Raising a lower bound with cutting planes, one fixed square at a time: 5 electrons in 5 orbitals of the radical C=[SiH]

The radical CH₃Si (SMILES C=[SiH]). Bond lengths in Å: C–Si 1.77; Si–H5 1.47. We keep 5 electrons in 5 localized ROHF/6-31G orbitals of the doublet, and freeze the other 18. Filled in the mean field: 1 = σ(C–Si), 2 = σ(Si–H5). Half filled: 3 = sp(Si). Empty: 4 = σ*(Si–H5), 5 = σ*(C–Si).

Let a_p and b_p remove an up and a down electron from orbital p, and E_pq = a_p†a_q + b_p†b_q. Then H = Σ h_pq E_pq + ½ Σ (pq|rs) (E_pq E_rs − δ_qr E_ps) is defined by these rounded integrals, with h_pq = h_qp and (pq|rs) = (qp|rs) = (rs|pq). Any others are set to zero. That can drop small repulsion integrals, apart from their mean field, which we add to h. With that and the rounding, this H is only a model of the active space. Energies are in millihartree.
h11 = −2131, h22 = −1965, h33 = −1546, h44 = −1324, h55 = −1304, h12 = −90, h13 = 20, h14 = −42, h15 = 27, h23 = −1, h24 = −51, h25 = 48, h34 = −33, h35 = 22, h45 = 72
(11|11) = 585, (11|22) = 274, (11|33) = 324, (11|44) = 305, (11|55) = 479, (22|22) = 547, (22|33) = 313, (22|44) = 486, (22|55) = 294, (33|33) = 374, (33|44) = 317, (33|55) = 321, (44|44) = 475, (44|55) = 308, (55|55) = 436
(12|12) = 8, (13|13) = 31, (14|14) = 19, (15|15) = 97, (23|23) = 35, (24|24) = 114, (25|25) = 22, (34|34) = 34, (35|35) = 34, (45|45) = 22
(11|12) = −9, (11|13) = −47, (11|14) = −20, (11|15) = 64, (11|23) = 11, (11|24) = 47, (11|25) = −41, (11|34) = −27, (11|35) = −53, (11|45) = −24, (22|12) = 9, (22|13) = 2, (22|14) = 40, (22|15) = −35, (22|23) = −45, (22|24) = −67, (22|25) = 11, (22|34) = 61, (22|35) = 32, (22|45) = −11, (33|12) = 7, (33|13) = 22, (33|14) = −5, (33|15) = −22, (33|23) = 28, (33|24) = 30, (33|25) = 7, (33|34) = −4, (33|35) = 5, (33|45) = 13, (44|12) = 6, (44|13) = 3, (44|14) = 29, (44|15) = −35, (44|23) = −41, (44|24) = −66, (44|25) = 2, (44|34) = 42, (44|35) = 18, (44|45) = −9, (55|12) = −4, (55|13) = −32, (55|14) = −10, (55|15) = 51, (55|23) = 14, (55|24) = 42, (55|25) = −24, (55|34) = −13, (55|35) = −32, (55|45) = −15
(12|13) = 4, (12|14) = 8, (12|15) = −15, (12|24) = 12, (12|25) = −3, (12|34) = −2, (12|35) = 7, (12|45) = −5, (13|14) = −5, (13|15) = −29, (13|23) = 8, (13|24) = −3, (13|25) = 12, (13|35) = 3, (13|45) = 15, (14|15) = −12, (14|23) = −11, (14|24) = −6, (14|25) = −3, (14|34) = 11, (14|35) = 15, (14|45) = −13, (15|23) = 5, (15|24) = −8, (15|25) = −10, (15|34) = 3, (15|35) = −25, (15|45) = −8, (23|24) = 39, (23|25) = 9, (23|34) = −6, (23|45) = 12, (24|25) = −5, (24|34) = −35, (24|35) = 2, (25|34) = 10, (25|35) = 13, (25|45) = 16, (34|35) = 12

E₀ is the lowest energy of this finite-basis H for 5 electrons with total spin 1/2. ⟨H⟩ is linear in the moments γ_pq = ⟨E_pq⟩ and Γ(pq|rs) = ⟨E_pq E_rs⟩ − δ_qr γ_ps, the spin-free one- and two-electron reduced density matrices (RDMs). As H is real, we can take the state to be real, with γ_pq = γ_qp and Γ(pq|rs) = Γ(rs|pq) = Γ(qp|sr). Minimizing ⟨H⟩ over all values of the moments that meet a chosen set of necessary conditions is a semidefinite program, and gives a lower bound (the variational 2-RDM method, or bootstrap).

Our operators are the excitations E_pq, the triplet excitations M_pq = √6 b_p†a_q, the singlet pairs S_pq = b_q a_p + b_p a_q, the triplet pairs T_pq = √6 a_q a_p, the hole pairs S† and T†, and c_p = √2 a_p and c†. The square roots only clear fractions. Averaging a state over all directions of its spin leaves γ and Γ unchanged, so we always do so, for trial states too. Then γ and Γ determine the averages of our operators' products, through ⟨a_p†a_q⟩ = γ_pq/2, ⟨a_p†b_r†b_s a_q⟩ = [2Γ(pq|rs) + Γ(ps|rq)]/6 and ⟨a_p†a_r†a_s a_q⟩ = [Γ(pq|rs) − Γ(ps|rq)]/6, and the same with a and b exchanged.

The N-representability conditions that we impose are:
- Sum rules, two for the number of electrons and one for the total spin: Σ γ_pp = 5, Σ_r Γ(pq|rr) = 4γ_pq and Σ Γ(pq|qp) = −4.
- The square O†O has ⟨O†O⟩ ≥ 0 for every real combination O of the operators in a chosen basis, so that their moment matrix ⟨A†B⟩ is positive semidefinite. It has a block for each type of operator, and the constant 1 counts as type E. Complete blocks give the P (S, T), Q (S†, T†) and G (E, M) conditions.

For a cubic operator O, the three-body terms cancel in the anticommutator {O†, O} = O†O + OO†, which we take as its square. So ⟨{O†, O}⟩ ≥ 0 is one more condition on the same moments (Erdahl). Cubic operators in the basis get blocks of their own, with entries ⟨{A†, B}⟩. The blocks Ec and Ma hold the products E_pq c_r (spin 1/2) and M_pq a_r (spin 3/2), and if complete they give the T2 condition. Sc and Ta hold S_pq c_r (spin 1/2) and T_pq a_r (spin 3/2), and give T1. Not all are independent, as S_pq c_r + S_qr c_p + S_rp c_q = 0.

This H is small enough to diagonalize, so we do that first. To make a trial state, we take the main kets of the exact lowest state, and optimize and round their amplitudes. This trial state, which we don't normalize, gives an upper bound. In its kets, pq creates the singlet pair a_p†b_q† + a_q†b_p†, pp creates a_p†b_p†, and a lone p creates a_p†.
ψ = 500|11 22 3⟩ − 44|11 44 3⟩ − 32|22 55 3⟩ + 22|11 33 4⟩ − 18|11 44 2⟩ − 13|22 33 5⟩ − 12|22 55 1⟩ + 8|12 33 4⟩ − 7|12 33 5⟩ − 7|14 22 5⟩ + 6|11 55 2⟩ − 6|11 55 3⟩ − 5|11 25 4⟩ − 5|12 55 3⟩ + 5|22 44 1⟩ − 4|12 44 3⟩ − 4|22 44 3⟩ + 4|22 45 3⟩ + 4|24 33 1⟩ − 3|11 33 2⟩ − 3|15 33 2⟩ + 3|44 55 3⟩ + 2|11 23 4⟩ + 2|11 33 5⟩ + 2|11 45 3⟩ − 2|15 22 4⟩ + 2|15 24 3⟩ − |11 24 5⟩ − |11 55 4⟩ + |12 44 5⟩ + |14 25 3⟩ + |14 33 5⟩ − |15 22 3⟩ + |22 44 5⟩ + |25 33 4⟩ − |33 55 4⟩ + |44 55 1⟩ + |44 55 2⟩
Its energy is U ≈ −6341.083, and its correlation energy, counted from its first ket, is 23. The orbitals hold 1.99, 1.98, 1.00, 0.02 and 0.01 electrons. By the gap we mean U minus the lower bound, and by a gain or loss a rise or fall of the lower bound. We also use E₀ to judge our progress and decide when to stop.

We start with every linear and quadratic operator in the basis. The bound is then −6346.09.

Instead of enlarging the basis, we now add cutting planes: single conditions ⟨{O†, O}⟩ ≥ 0, in which O has up to 5 terms with fixed coefficients. The most violated cut on a few operators is the lowest eigenvector of their moment matrix at the minimizer. We also try 1 − θ times that matrix plus θ times the trial state's, which favours an O that nearly annihilates ψ. The eigenvectors are scaled and rounded to integers.

If the square averages to −v at the minimizer and to s in ψ, then moving the minimizer a fraction v/(v + s) of the way to ψ satisfies the cut. So its gain has the ceiling gap × v/(v + s). At each step we search the cubic operators for small sets that give a violated cut, and shortlist up to ten by cheap estimates that use ψ. We make their cuts for θ = 0, 0.5, 0.8 and 0.95, and discard any that the minimizer satisfies. We try the rest by solving again, and keep the best. Those that we show or work through are picked afterwards: the winner, and a random sample that favours cuts from the same set. Choices are made before rounding, and ties or very near ties are broken arbitrarily. Gains, losses and computed bounds follow from the rounded gaps, so a very small gain or loss shows as zero. Moments, matrix entries, weights and other diagnostics are each rounded from unrounded values, so they can disagree in the last digits, or show as zero when small. Numbers are computed in floating point unless they are called proved. Proved bounds are rounded outwards, and the windows between them come from the printed numbers, as do percentages. By the minimizer we mean the optimal moments, taken near their analytic centre if they aren't unique.

The dual solution is a certificate: it writes ⟨H⟩ as the bound plus nonnegative terms, such as weighted squares. A term's slack is its value in ψ, so the slacks add up to the gap and show where the bound, or ψ, falls short. In a tight certificate, an operator's square can therefore have a large weight only if the operator nearly annihilates ψ. A certificate's split into squares isn't unique, so squares that we quote in different places can come from different splits.

Step 1. The gap is 5.01. We try 20 cuts, and show 7.
Slack in each block or other part of the certificate, leaving out any that rounds to zero: E 1.5, M 1.7, S 0.6, S† 1.1, T 0.1.
The minimizer has Γ(34|35) = −0.0035 (−0.0001 in ψ; coefficient 24 in ⟨H⟩, counting every term with this moment) and Γ(22|35) = −0.015 (−0.004 in ψ; coefficient 64 in ⟨H⟩). For A = S33c2, B = S45c2 and C = S35c2,
⟨{A†, A}⟩ = 8 − 4γ22 − 8γ33 + 4Γ(22|33) + 4Γ(33|33) = 0.0086
⟨{A†, B}⟩ = 4Γ(34|35) = −0.0139, ⟨{B†, B}⟩ = 4 − 2γ22 − 2γ44 − 2γ55 + Γ(22|44) + Γ(22|55) + 2Γ(44|55) + 2Γ(45|54) = 0.00463
⟨{A†, C}⟩ = −4γ35 + 2Γ(22|35) + 4Γ(33|35) = −0.0085, ⟨{B†, C}⟩ = −2γ34 + Γ(22|34) + 2Γ(34|55) + 2Γ(35|54) = −0.0067, ⟨{C†, C}⟩ = 4 − 2γ22 − 2γ33 − 2γ55 + Γ(22|33) + Γ(22|55) + 2Γ(33|55) + 2Γ(35|53) = 0.019
In ψ, these entries are 0.0146; −0.0004, 0.0063; −0.0067, −0.0073, 0.028.
θ | O | ⟨{O†, O}⟩ | in ψ | ceiling | gain
0 | 2A + 2B + C | −0.10 | 0.052 | 3.3 | 0.07
0.5 | 3B + 2A + C | −0.15 | 0.068 | 3.4 | 0.07
0.8 | 2B + A + C | −0.053 | 0.024 | 3.4 | 0.09
0.95 | 3B + A + C | −0.071 | 0.040 | 3.2 | 0.07
0.5 | 12 M11a5 + 11 M21a5 + 11 M22a4 − 4 M21a3 − M31a2 | −4.5 | 3.0 | 3.0 | 0.29
0.5 | 13 M22a4 + 10 M11a5 − 8 M22a5 − M31a2 | −2.7 | 3.3 | 2.25 | 0.21
0.95 | 27 S12c4 + S35c4 | −4.1 | 4.6 | 2.36 | 0.09
We keep the square of 12 M11a5 + 11 M21a5 + 11 M22a4 − 4 M21a3 − M31a2. Since M21a3 puts an electron into the nearly full σ(Si–H5), and its adjoint puts an electron into the nearly full σ(C–Si), both nearly annihilate ψ, and its square averages to only 0.051 there.

Step 2. The gap is 4.72. We try 19 cuts, and show 8.
Terms with most slack, taking at most one from each block: the square of E11 − 0.94 E45 + 0.94 E55 − 3.62 + … with weight 42 has 0.7; the square of M15 + 0.19 M11 − 0.13 M13 − 0.11 M22 + … with weight 100 has 0.5.
The minimizer has γ55 = 0.016 (0.012 in ψ) and γ23 = 0.014 (0.009 in ψ; coefficient −2 in ⟨H⟩). For A = S15c2 and B = S15c3,
⟨{A†, A}⟩ = 4 − 2γ11 − 2γ22 − 2γ55 + Γ(11|22) + 2Γ(11|55) + 2Γ(15|51) + Γ(22|55) = −0.00204
⟨{A†, B}⟩ = −2γ23 + Γ(11|23) + Γ(23|55) = −0.00292, ⟨{B†, B}⟩ = 4 − 2γ11 − 2γ33 − 2γ55 + Γ(11|33) + 2Γ(11|55) + 2Γ(15|51) + Γ(33|55) = 0.0009
In ψ, these entries are 0.00255; −0.00057, 0.0014.
θ | O | ⟨{O†, O}⟩ | in ψ | ceiling | gain
0 | 2A + B | −0.019 | 0.0093 | 3.2 | 0.09
0.5 | A + B | −0.0070 | 0.0028 | 3.4 | 0.11
0.95 | 2B + A | −0.010 | 0.0059 | 3.0 | 0.07
0.95 | 3 M41a4 + M31a4 − M41a5 | −0.062 | 0.052 | 2.57 | 0.12
0.8 | 6 M41a4 − 4 M41a5 + 2 M31a4 + M43a5 | −0.44 | 0.27 | 2.93 | 0.16
0 | 16 S33c4 − S22c3 | −2.2 | 2.7 | 2.12 | 0.02
0 | T12a4 − T12a5 | −0.013 | 0.0073 | 3.0 | 0.09
0.5 | 3 T12a5 − 2 T12a4 + T23a5 | −0.13 | 0.051 | 3.4 | 0.17
We keep the square of 3 T12a5 − 2 T12a4 + T23a5. Since T23a5 takes an electron from the nearly empty σ*(C–Si), and its adjoint puts an electron into the nearly full σ(Si–H5), both nearly annihilate ψ, and its square averages to only 0.042 there.

Step 3. The gap is 4.55. We try 21 cuts, and show 7.
The minimizer has Γ(34|35) = −0.0032 (−0.0001 in ψ; coefficient 24 in ⟨H⟩) and Γ(45|54) = −0.009 (0.000 in ψ; coefficient 22 in ⟨H⟩). For A = S33c1, B = S45c1, C = S34c1 and D = S34c2,
⟨{A†, A}⟩ = 8 − 4γ11 − 8γ33 + 4Γ(11|33) + 4Γ(33|33) = 0.013
⟨{A†, B}⟩ = 4Γ(34|35) = −0.013, ⟨{B†, B}⟩ = 4 − 2γ11 − 2γ44 − 2γ55 + Γ(11|44) + Γ(11|55) + 2Γ(44|55) + 2Γ(45|54) = −0.0004
⟨{A†, C}⟩ = −4γ34 + 2Γ(11|34) + 4Γ(33|34) = 0.016, ⟨{B†, C}⟩ = −2γ35 + Γ(11|35) + 2Γ(34|45) + 2Γ(35|44) = −0.0017, ⟨{C†, C}⟩ = 4 − 2γ11 − 2γ33 − 2γ44 + Γ(11|33) + Γ(11|44) + 2Γ(33|44) + 2Γ(34|43) = 0.020
⟨{A†, D}⟩ = 2Γ(12|34) = −0.006, ⟨{B†, D}⟩ = Γ(12|53) = −0.00170, ⟨{C†, D}⟩ = −2γ12 + Γ(12|33) + Γ(12|44) = 0.0020, ⟨{D†, D}⟩ = 4 − 2γ22 − 2γ33 − 2γ44 + Γ(22|33) + Γ(22|44) + 2Γ(33|44) + 2Γ(34|43) = 0.00158
In ψ, these entries are 0.0223; −0.0004, 0.0037; 0.0156, 0.0029, 0.0294; 0.0022, −0.00093, 0.0005, 0.00181.
θ | O | ⟨{O†, O}⟩ | in ψ | ceiling | gain
0 | 2A + 2B − C + D | −0.12 | 0.062 | 3.0 | 0.10
0.5 | 3B + 2A + 2D − C | −0.21 | 0.079 | 3.3 | 0.12
0.8 | 3B + 2D + A − C | −0.12 | 0.037 | 3.5 | 0.10
0.95 | 10D + 5B − C | −0.025 | 0.17 | 0.58 | 0.00
0.5 | S15c2 + S15c3 | −0.0060 | 0.0028 | 3.1 | 0.09
0.8 | 3 S45c1 + S33c1 − S34c1 | −0.070 | 0.034 | 3.1 | 0.08
0.5 | S33c2 + S34c2 + S45c2 | −0.038 | 0.023 | 2.83 | 0.08
We keep the square of 3 S45c1 + 2 S33c1 + 2 S34c2 − S34c1.

Step 4. The gap is 4.43. We try 19 cuts, and show 6.
The minimizer has γ23 = 0.014 (0.009 in ψ; coefficient −2 in ⟨H⟩) and γ55 = 0.015 (0.012 in ψ). For A = S15c2 and B = S15c3,
⟨{A†, A}⟩ = 4 − 2γ11 − 2γ22 − 2γ55 + Γ(11|22) + 2Γ(11|55) + 2Γ(15|51) + Γ(22|55) = 0.0005
⟨{A†, B}⟩ = −2γ23 + Γ(11|23) + Γ(23|55) = −0.00406, ⟨{B†, B}⟩ = 4 − 2γ11 − 2γ33 − 2γ55 + Γ(11|33) + 2Γ(11|55) + 2Γ(15|51) + Γ(33|55) = 0.0015
In ψ, these entries are 0.00255; −0.00057, 0.0014.
θ | O | ⟨{O†, O}⟩ | in ψ | ceiling | gain
0 | A + B | −0.0061 | 0.0028 | 3.0 | 0.07
0.95 | 2B + A | −0.010 | 0.0059 | 2.79 | 0.05
0.5 | 8 S11c5 + 8 S12c5 + 6 S12c4 − 3 S22c5 − S34c5 | −2.4 | 1.4 | 2.80 | 0.30
0 | 13 S12c4 − 2 S22c5 + S35c4 | −1.2 | 2.0 | 1.66 | 0.04
0.8 | 3 T12a4 − 2 T12a5 − T13a4 | −0.066 | 0.032 | 3.0 | 0.08
0 | 2 T12a4 − 2 T12a5 − T13a4 − T13a5 | −0.061 | 0.034 | 2.84 | 0.07
We keep the square of 8 S11c5 + 8 S12c5 + 6 S12c4 − 3 S22c5 − S34c5.

Step 5. The gap is 4.13. We try 14 cuts, and show 5.
The minimizer has Γ(11|44) = 0.030 (0.041 in ψ) and γ44 = 0.0245 (0.0214 in ψ). For A = T12a4, B = T12a5 and C = T13a4,
⟨{A†, A}⟩ = 6 − 3γ11 − 3γ22 − 3γ44 + Γ(11|22) + Γ(11|44) − Γ(12|21) − Γ(14|41) + Γ(22|44) − Γ(24|42) = 0.0013
⟨{A†, B}⟩ = −3γ45 + Γ(11|45) − Γ(14|51) + Γ(22|45) − Γ(24|52) = 0.00614, ⟨{B†, B}⟩ = 6 − 3γ11 − 3γ22 − 3γ55 + Γ(11|22) + Γ(11|55) − Γ(12|21) − Γ(15|51) + Γ(22|55) − Γ(25|52) = 0.0053
⟨{A†, C}⟩ = −3γ23 + Γ(11|23) − Γ(12|31) + Γ(23|44) − Γ(24|43) = 0.0058, ⟨{B†, C}⟩ = Γ(23|54) − Γ(24|53) = −0.0053, ⟨{C†, C}⟩ = 6 − 3γ11 − 3γ33 − 3γ44 + Γ(11|33) + Γ(11|44) − Γ(13|31) − Γ(14|41) + Γ(33|44) − Γ(34|43) = 0.033
In ψ, these entries are 0.0046; 0.0001, 0.0029; 0.0102, −0.0004, 0.043.
θ | O | ⟨{O†, O}⟩ | in ψ | ceiling | gain
0 | 3A − 2B − C | −0.064 | 0.032 | 2.75 | 0.10
0.8 | 4A − 3B − C | −0.12 | 0.056 | 2.82 | 0.12
0.95 | 4A − 2B − C | −0.091 | 0.043 | 2.80 | 0.08
0.95 | 21 S12c4 + 6 S22c4 + 5 S33c1 − 2 S11c4 + S35c4 | −1.8 | 2.4 | 1.77 | 0.03
0.8 | T12a5 + T13a5 | −0.0082 | 0.0038 | 2.82 | 0.02
We keep the square of 4 T12a4 − 3 T12a5 − T13a4.

Step 6. The gap is 4.01. We try 20 cuts, and show 6.
The minimizer has Γ(11|44) = 0.031 (0.041 in ψ) and γ55 = 0.0153 (0.0119 in ψ). For A = S14c5, B = S24c5 and C = S23c5,
⟨{A†, A}⟩ = 4 − 2γ11 − 2γ44 − 2γ55 + 2Γ(11|44) + Γ(11|55) + 2Γ(14|41) + Γ(44|55) = 0.0009
⟨{A†, B}⟩ = −2γ12 + 2Γ(12|44) + Γ(12|55) + 2Γ(14|42) = −0.0006, ⟨{B†, B}⟩ = 4 − 2γ22 − 2γ44 − 2γ55 + 2Γ(22|44) + Γ(22|55) + 2Γ(24|42) + Γ(44|55) = 0.0011
⟨{A†, C}⟩ = 2Γ(12|43) + 2Γ(13|42) = 0.0075, ⟨{B†, C}⟩ = −2γ34 + 2Γ(22|34) + 2Γ(23|42) + Γ(34|55) = −0.0074, ⟨{C†, C}⟩ = 4 − 2γ22 − 2γ33 − 2γ55 + 2Γ(22|33) + Γ(22|55) + 2Γ(23|32) + Γ(33|55) = 0.0157
In ψ, these entries are 0.004; −0.0028, 0.0049; 0.0041, −0.0072, 0.028.
θ | O | ⟨{O†, O}⟩ | in ψ | ceiling | gain
0 | 3A − 3B − 2C | −0.087 | 0.11 | 1.77 | 0.03
0.5 | 2B − A + C | −0.021 | 0.026 | 1.79 | 0.03
0.95 | 3 M11a4 − 3 M41a4 − M31a4 + M41a5 | −0.025 | 0.057 | 1.22 | 0.00
0.8 | 4 S23c4 + S14c2 − S33c4 | −0.092 | 0.034 | 2.93 | 0.01
0.5 | 3 S23c4 − 2 S24c3 − S33c4 | −0.086 | 0.032 | 2.92 | 0.01
0 | 2 T14a5 − 2 T24a5 − T23a5 | −0.069 | 0.036 | 2.64 | 0.07
We keep the square of 2 T14a5 − 2 T24a5 − T23a5.

Step 7. The gap is 3.94. We try 19 cuts, and show 5.
The minimizer has γ23 = 0.013 (0.009 in ψ; coefficient −2 in ⟨H⟩) and γ55 = 0.0152 (0.0119 in ψ). For A = T12a5 and B = T13a5,
⟨{A†, A}⟩ = 6 − 3γ11 − 3γ22 − 3γ55 + Γ(11|22) + Γ(11|55) − Γ(12|21) − Γ(15|51) + Γ(22|55) − Γ(25|52) = 0.003
⟨{A†, B}⟩ = −3γ23 + Γ(11|23) − Γ(12|31) + Γ(23|55) − Γ(25|53) = −0.0082, ⟨{B†, B}⟩ = 6 − 3γ11 − 3γ33 − 3γ55 + Γ(11|33) + Γ(11|55) − Γ(13|31) − Γ(15|51) + Γ(33|55) − Γ(35|53) = 0.002
In ψ, these entries are 0.0029; −0.0010, 0.0029.
θ | O | ⟨{O†, O}⟩ | in ψ | ceiling | gain
0 | A + B | −0.011 | 0.0038 | 2.93 | 0.03
0.5 | 6 S23c4 − 4 S34c2 − 3 S12c4 − 3 S33c4 + S22c5 | −0.89 | 0.30 | 2.95 | 0.03
0.5 | 4 S24c5 + 2 S23c5 + S12c4 − S33c2 + S45c1 | −0.049 | 0.081 | 1.49 | 0.02
0 | 2 S23c4 + S14c2 − S33c4 | −0.044 | 0.021 | 2.67 | 0.01
0.5 | S23c4 | −0.0036 | 0.0019 | 2.58 | 0.00
We keep the square of T12a5 + T13a5.

Step 8. The gap is 3.91. We try 23 cuts, and show 5.
The minimizer has γ44 = 0.0243 (0.0214 in ψ) and Γ(25|35) = −0.034 (−0.012 in ψ; coefficient 26 in ⟨H⟩). For A = S23c4 and B = S55c4,
⟨{A†, A}⟩ = 4 − 2γ22 − 2γ33 − 2γ44 + 2Γ(22|33) + Γ(22|44) + 2Γ(23|32) + Γ(33|44) = −0.0031
⟨{A†, B}⟩ = 4Γ(25|35) = −0.135, ⟨{B†, B}⟩ = 8 − 4γ44 − 8γ55 + 4Γ(44|55) + 4Γ(55|55) = 7.90
In ψ, these entries are 0.0019; −0.047, 7.86.
θ | O | ⟨{O†, O}⟩ | in ψ | ceiling | gain
0 | 40A + B | −7.9 | 7.1 | 2.06 | 0.01
0.5 | A | −0.0031 | 0.0019 | 2.42 | 0.01
0.5 | 2 S12c4 + 2 S25c1 − S13c4 + S23c5 | −0.035 | 0.052 | 1.57 | 0.04
0.95 | 5 S25c1 + 2 S12c4 − S13c4 + S23c5 | −0.030 | 0.11 | 0.84 | 0.01
0.95 | 20 S15c4 − 10 S24c5 + 3 S55c1 − S44c1 + S55c2 | −0.94 | 0.66 | 2.30 | 0.02
We keep the square of 2 S12c4 + 2 S25c1 − S13c4 + S23c5.

Step 9. The gap is 3.87. We try 20 cuts, and show 6.
The minimizer has Γ(13|22) = 0.016 (0.003 in ψ; coefficient 4 in ⟨H⟩) and γ44 = 0.0244 (0.0214 in ψ). For A = S23c4 and B = S14c2,
⟨{A†, A}⟩ = 4 − 2γ22 − 2γ33 − 2γ44 + 2Γ(22|33) + Γ(22|44) + 2Γ(23|32) + Γ(33|44) = −0.0024
⟨{A†, B}⟩ = γ13 − Γ(12|23) − Γ(13|22) − Γ(13|44) − Γ(14|43) = −0.0033, ⟨{B†, B}⟩ = 4 − 2γ11 − 2γ22 − 2γ44 + Γ(11|22) + 2Γ(11|44) + 2Γ(14|41) + Γ(22|44) = 0.005
In ψ, these entries are 0.0019; −0.0003, 0.006.
θ | O | ⟨{O†, O}⟩ | in ψ | ceiling | gain
0 | 2A + B | −0.018 | 0.012 | 2.32 | 0.01
0.5 | 3A + B | −0.036 | 0.021 | 2.44 | 0.01
0.95 | A | −0.0024 | 0.0019 | 2.16 | 0.01
0.5 | 8 E51c5 + 4 E55c1 + 2 E41c5 + E42c5 | −0.15 | 0.16 | 1.87 | 0.05
0.8 | 12 E51c5 + 6 E55c1 + E42c5 | −0.17 | 0.32 | 1.34 | 0.03
0 | 2 S23c4 − 2 S34c2 − S13c4 + S14c2 | −0.065 | 0.060 | 2.01 | 0.01
We keep the square of 8 E51c5 + 4 E55c1 + 2 E41c5 + E42c5.

Step 10. The gap is 3.82. We try 23 cuts, and show 5.
The minimizer has γ55 = 0.0149 (0.0119 in ψ) and Γ(35|53) = −0.0084 (−0.0055 in ψ; coefficient 34 in ⟨H⟩). For A = S35c1 and B = S45c1,
⟨{A†, A}⟩ = 4 − 2γ11 − 2γ33 − 2γ55 + Γ(11|33) + Γ(11|55) + 2Γ(33|55) + 2Γ(35|53) = −0.0019
⟨{A†, B}⟩ = −2γ34 + Γ(11|34) + 2Γ(34|55) + 2Γ(35|54) = 0.0031, ⟨{B†, B}⟩ = 4 − 2γ11 − 2γ44 − 2γ55 + Γ(11|44) + Γ(11|55) + 2Γ(44|55) + 2Γ(45|54) = 0.001
In ψ, these entries are 0.00179; 0.0001, 0.0037.
θ | O | ⟨{O†, O}⟩ | in ψ | ceiling | gain
0 | 2A − B | −0.019 | 0.010 | 2.50 | 0.01
0.95 | A | −0.0019 | 0.0018 | 1.96 | 0.00
0.8 | 7 S23c4 + 3 S34c2 + S14c2 − S33c4 | −0.14 | 0.056 | 2.73 | 0.01
0 | 2 S35c1 + S14c5 | −0.016 | 0.012 | 2.18 | 0.01
0.8 | 5 T12a5 + 5 T13a5 + 3 T14a5 + T23a5 | −0.16 | 0.11 | 2.26 | 0.02
We keep the square of 5 T12a5 + 5 T13a5 + 3 T14a5 + T23a5.

Step 11. The gap is 3.80. We try 15 cuts, and show 6.
The minimizer has γ55 = 0.0151 (0.0119 in ψ) and Γ(35|53) = −0.009 (−0.005 in ψ; coefficient 34 in ⟨H⟩). For A = S35c1 and B = S45c1,
⟨{A†, A}⟩ = 4 − 2γ11 − 2γ33 − 2γ55 + Γ(11|33) + Γ(11|55) + 2Γ(33|55) + 2Γ(35|53) = −0.0022
⟨{A†, B}⟩ = −2γ34 + Γ(11|34) + 2Γ(34|55) + 2Γ(35|54) = 0.0037, ⟨{B†, B}⟩ = 4 − 2γ11 − 2γ44 − 2γ55 + Γ(11|44) + Γ(11|55) + 2Γ(44|55) + 2Γ(45|54) = 0.0012
In ψ, these entries are 0.00179; 0.0001, 0.0037.
θ | O | ⟨{O†, O}⟩ | in ψ | ceiling | gain
0 | 2A − B | −0.022 | 0.010 | 2.61 | 0.02
0.95 | A | −0.0022 | 0.0018 | 2.09 | 0.01
0 | 2 S35c1 − S13c5 − S45c1 | −0.031 | 0.017 | 2.45 | 0.02
0 | 2 S14c2 + 2 S23c4 − S22c4 + S35c2 | −0.054 | 0.048 | 2.01 | 0.04
0.5 | 4 S23c4 + 2 S14c2 + S35c2 | −0.090 | 0.061 | 2.26 | 0.01
0.95 | 2 T23a4 − T12a4 | −0.018 | 0.012 | 2.28 | 0.02
We keep the square of 2 S14c2 + 2 S23c4 − S22c4 + S35c2.

Steps 12 to 19, showing only what we keep:
step | gap | θ | O | ⟨{O†, O}⟩ | in ψ | ceiling | gain
12 | 3.76 | 0.5 | 12 S12c4 + 8 S22c4 + 4 S33c1 − 3 S11c4 + S35c4 | −1.4 | 1.8 | 1.65 | 0.05
13 | 3.71 | 0 | 2 S35c1 − S13c5 − S45c1 | −0.048 | 0.017 | 2.74 | 0.04
14 | 3.67 | 0.5 | 3 M11a2 + 2 M21a2 + 2 M52a5 − M51a5 | −0.053 | 0.038 | 2.14 | 0.04
15 | 3.63 | 0 | 3 T14a5 − 3 T24a5 + T13a4 − T23a5 | −0.067 | 0.069 | 1.79 | 0.04
16 | 3.59 | 0 | 3 T23a4 − 2 T12a4 − 2 T14a5 + 2 T24a5 + T23a5 | −0.071 | 0.041 | 2.28 | 0.02
17 | 3.57 | 0.5 | 4 S34c2 + 2 S15c2 + S33c2 + S45c2 | −0.15 | 0.058 | 2.57 | 0.03
18 | 3.54 | 0 | 3 S24c3 + S24c1 | −0.018 | 0.014 | 1.99 | 0.01
19 | 3.53 | 0 | 3 S45c1 − 2 S15c4 + 2 S33c1 − 2 S35c1 − S34c1 | −0.14 | 0.093 | 2.12 | 0.02

With 19 cuts, the bound is −6344.59 and the gap is 3.51. We stop here, because our limited search finds no candidate that gains much, though a wider one might. These are the cuts' weights in the final certificate, and what each is now worth:
step | gain when added | weight now | loss if removed now
1 | 0.29 | 0.050 | 0.02
2 | 0.17 | 0.010 | 0.00
3 | 0.12 | 0.18 | 0.00
4 | 0.30 | 0.26 | 0.39
5 | 0.12 | 1.2 | 0.09
6 | 0.07 | 0 | 0.00
7 | 0.03 | 0 | 0.00
8 | 0.04 | 0.90 | 0.00
9 | 0.05 | 0.47 | 0.04
10 | 0.02 | 0.43 | 0.05
11 | 0.04 | 1.3 | 0.04
12 | 0.05 | 0.15 | 0.18
13 | 0.04 | 0.92 | 0.01
14 | 0.04 | 1.9 | 0.08
15 | 0.04 | 1.3 | 0.04
16 | 0.02 | 0.61 | 0.02
17 | 0.03 | 0.34 | 0.03
18 | 0.01 | 2.7 | 0.03
19 | 0.02 | 0.29 | 0.02
Putting the cuts' terms into the basis instead (47 more operators), so that the solver can choose the coefficients, leaves a gap of 2.190.

For comparison, we can always take the most violated cut that we find, with θ = 0. To offset the factors √6, we divide the violations in blocks Ma and Ta by 1.5 before comparing them. That gives these cuts and gaps: 2 S33c1 − 2 S33c4 − 2 S33c5 + 2 S45c1 + S14c3 → 4.91; 6 S12c4 + 4 S22c4 − 2 S11c4 + 2 S33c1 + S35c4 → 4.58; 2 S33c2 + 2 S35c2 + 2 S45c2 + S33c1 − S34c1 → 4.50; 4 S33c4 + 3 S12c4 − 3 S24c1 + 3 S34c2 − S22c5 → 4.46; 3 S15c3 − 3 S33c4 − 3 S33c5 − 2 S13c4 + 2 S25c3 → 4.41; 2 S13c5 − 2 S15c2 + 2 S25c1 + S33c1 + S45c1 → 4.37; 6 S11c5 + 4 S12c4 + 4 S12c5 − 3 S22c5 − S34c5 → 4.22; 22 S34c2 − S13c2 → 4.20; 3 S23c4 − 2 S24c3 − S22c4 → 4.18; S13c5 − S35c1 + S45c1 → 4.17. After as many cuts, the search above had 3.80.

Completing every cubic block would leave a gap of 0.367.

The sum-of-squares certificate for the conditions that we chose, rounded to rational numbers and verified in exact arithmetic, proves E₀ ≥ −6344.59.

With the trial state, we have proved −6344.59 ≤ E₀ ≤ −6341.08, a window of 3.51, or 15% of ψ's correlation energy. Our earlier diagonalization gave E₀ ≈ −6341.20, so the lower bound is off by 3.39 and the upper by 0.12.